¹⁰Li in the p3/2–p1/2 shell model with a quadrupole force, spin 2

¹⁰Li is modelled as one proton and five neutrons outside an inert ⁴He core, in the finite basis of the orbits 0p3/2 and 0p1/2 at ε = 0 and 3 MeV. They interact only through the force −0.7 MeV·(r₁r₂/b²)² P₂(cos θ₁₂) between distinct nucleons, for oscillator orbitals of length b. Bound E, the lowest of the 3 levels with spin I = 2.

After allowing for any numerical error, bounds are rounded outwards (lower ones down, upper ones up). Gaps come from the printed numbers, and each set of other percentages is rounded to sum to 100%, counting any unlisted rest.

Diagonal elements of the interaction V, in MeV:
p3/2–p3/2, J = 0…3: −0.88, −0.17, 0.53, −0.17
p3/2–p1/2, J = 1, 2: −0.88, −0.17 (T = 0) and 0.88, 0.17 (T = 1)
p1/2–p1/2, J = 0, 1: 0, 0
Between J = 0 pairs in p3/2, p1/2, V ≈ [−0.88, −1.24; −1.24, 0].

Average over all determinants of protons (p3/2)¹, neutrons (p3/2)⁴ (p1/2)¹. Pair counts times means of the unrounded V, isospin 0 then 1, are 2.5·(−0.175) + 7.5·0.292 for p3/2–p3/2 and 0.5·(−0.438) + 4.5·0.438 for p3/2–p1/2. With Σε = 3, this centroid, taken without regard to spin, is 6.50.

H is the sum over 15 pairs of V + (ε₁ + ε₂)/5, whose lowest eigenvalues, with their (J, T), are at least −1.453 (0, 1), −1.391 (1, 0), −0.176 (3, 0) and 0.139 (2, 1). So E ≥ 15·(−1.453) ≥ −21.80. By Yang's bound one pair state holds at most 6·8/(2·12) = 2 pairs, so filling the multiplets gives E ≥ 6·(−1.453) + 6·(−1.391) + 3·(−0.176) ≥ −17.60.

Minimizing ⟨H⟩ over two-body density matrices that obey necessary conditions gives a lower bound. Coupled to good angular momentum, the matrix has 15 entries, with ⟨I²⟩ = 6 (which fixes the spin only on average) and ⟨T²⟩ ≥ 6. D, Q and G require ⟨O†O⟩ ≥ 0 for O = aa, a†a† and a†a, and T1 and T2 require ⟨O†O + OO†⟩ ≥ 0 for a†a†a† and a†a†a, in blocks labelled by the rank and isospin of O. Where a row's optimum clearly violates a block not yet imposed, one is named. The last row gives up isospin averaging, to fix exactly Z = 1 valence proton.
conditions | blocks, largest size | E ≥ | gap | violated eigenvalue | time
D | 6, 3 | −6.0179 | 712% | G(1, 0): −1.4 | 20 ms
DQ | 12, 3 | −5.7732 | 698% | G(1, 0): −1.4 | 20 ms
DG | 14, 4 | 3.8995 | 145% | Q(1, 0): −0.17 | 30 ms
DQG | 20, 4 | 5.0622 | 79% | T2(1/2, 1/2): −0.12 | 30 ms
+T1 | 27, 5 | 5.6857 | 43% | – | 40 ms
+T2 | 36, 17 | 5.6857 | 43% | – | 90 ms
+sharp Z | 40, 33 | 6.4433 | 0.0057% | – | 0.2 s
From above, diagonalization (4 states, 20 ms) gives 6.4434. So 6.4433 ≤ E ≤ 6.4434 MeV, with the lower bound from the +sharp Z row, whose own certificate isn't printed. Gaps to that upper bound are shares of 1.75 MeV, the depth of V's lowest eigenvalue.

In the trial state, the DQG certificate's squares make up its gap of 1.3812 MeV (G 71%, Q 17%, D 12%). Of its 8 G blocks, these matter most. Listed, from unrounded values, are the lowest eigenvalue at the DQ optimum, the MeV lost if the block is dropped, its squares' value in the trial state, and the main transitions in its leading square.
block | eigenvalue | loss | value | transitions
(1, 0) | −1.40 | 5.2 | 0.69 | 74% p1/2→p3/2, 11% p1/2→p1/2, 8% p3/2→p3/2
(2, 0) | −0.67 | 0.29 | 0.29 | 65% p1/2→p3/2, 20% p3/2→p3/2, 15% p3/2→p1/2

The orbits' occupations (uncertified), and the number of pairs in the fullest J = 0 isotriplet:
optimum | p3/2 | p1/2 | pairs
DQ | 4.00 | 2.00 | 6.00
DQG | 4.74 | 1.26 | 1.31
+T1 | 4.88 | 1.12 | 1.25
+T2 | 4.88 | 1.12 | 1.25
diagonalization | 4.98 | 1.02 | 1.24

With ⟨H⟩ ≤ 6.45 added, the last rung proves that the lowest state has, on average, 4.95 to 5.00 nucleons in p3/2 and 1.00 to 1.05 in p1/2.